The transverse-field Ising model on an 8-site fragment of the triangular lattice, at Γ = 4

With Pauli matrices on 8 sites, H = C − Γ Σ Xᵢ and C = Σ J ZᵢZⱼ over 8 bonds:
J = 1 on 1–2, 7–8
J = −1 on 1–4, 2–5, 3–4, 4–7, 5–6, 5–8
Bound the lowest energy E₀.

Bounds are rounded outwards (lower ones down, upper ones up), and the values g(b) are rounded down before they are summed. Errors come from the printed bounds.

C is least, −8, in 2 configurations, such as {1,3,4,7} down. So −8 − 8×4 = −40 ≤ E₀ ≤ −32, the energy with every X = 1. Give each site half of its bonds' energy, of size at most ½Σ|J|. Xᵢ anticommutes with that, so E₀ ≥ −2×√(4² + 0.5²) − 4×√(4² + 1²) − 2×√(4² + 1.5²) ≥ −33.099.

No off-diagonal element is positive, so E₀ ≥ min Hψ/ψ over configurations, for any ψ > 0 (Barta). Take ψ = r^(C/2) with r = 0.884. If flipping site i raises C by 2bᵢ, then Hψ/ψ = Σ g(bᵢ) with g(b) = −b/2 − 4×0.884ᵇ, which is at least −4.264 at b = 3, −4.126 at 2, −4.036 at 1, −4 at 0, −4.025 at −1, −4.119 at −2, −4.291 at −3. The worst configuration at each value of C:
C | configurations | down spins of the worst | Hψ/ψ
−8 | 2 | {1,3,4,7} | 2g(3) + 4g(2) + 2g(1) ≥ −33.104
−6 | 4 | {1,4,7} | g(3) + 4g(2) + 2g(1) + g(−1) ≥ −32.865
−4 | 32 | {1,3,4} | g(3) + 2g(2) + 3g(1) + g(0) + g(−2) ≥ −32.743
−2 | 60 | {1,3,7} | g(3) + 2g(2) + g(1) + 2g(0) + g(−1) + g(−3) ≥ −32.868
0 | 60 | {1,4,5,7} | 2g(2) + g(1) + 2g(0) + 2g(−1) + g(−3) ≥ −32.629
2 | 60 | {4} | g(3) + g(1) + 2g(0) + g(−1) + 2g(−2) + g(−3) ≥ −32.854
4 | 32 | {1,4,5} | g(2) + g(0) + 3g(−1) + 2g(−2) + g(−3) ≥ −32.73
6 | 4 | {3,4,5} | g(1) + 2g(−1) + 4g(−2) + g(−3) ≥ −32.853
8 | 2 | {4,5} | 2g(−1) + 4g(−2) + 2g(−3) ≥ −33.108
So Barta's bound is E₀ ≥ −33.108.

The eigenvector certifies −32.50322 ≤ E₀ ≤ −32.50321. It has mean X ≈ 0.98, and weight ≈ 0.022 on the 2 minima of C. Optimized Barta and Rayleigh bounds, with sizes counted after symmetry, and errors from that upper end relative to the 0.50321 that it gains below −32:
  log ψ ∝ C (1 parameter): −33.103 (119%) and −32.5005 (0.54%)
  a weight per bond (3 parameters): −33.076 (114%) and −32.5005 (0.54%)
  + ZᵢZⱼ at distance 2 (6 parameters): −32.565 (12%) and −32.50315 (0.012%)
  + all ZᵢZⱼ (11 parameters): −32.520 (3.3%) and −32.50321 (<0.01%)
  + any function of each bᵢ (12 parameters): −32.5074 (0.83%) and −32.50321 (<0.01%)
Minimizing ⟨H⟩ subject only to ⟨O†O⟩ ≥ 0 needs no enumeration. It gives −32.5084 (1.0%; 36 moments) with O spanned by 1 and single Paulis, −32.5084 (1.0%; 56 moments) with bond ZZ too and −32.50325 (<0.01%; 231 moments, 0.1 s) with all bond strings.

The two simple lower bounds at other fields, each retuned:
Γ | anticommutation ≥ | r | Barta ≥ | E₀ ≤
0.25 | −8.29 | 0.39 | −8.38 | −8.14
1 | −11.50 | 0.654 | −11.58 | −10.37
3 | −25.45 | 0.85 | −25.46 | −24.67
10 | −80.45 | 0.9513 | −80.46 | −80.20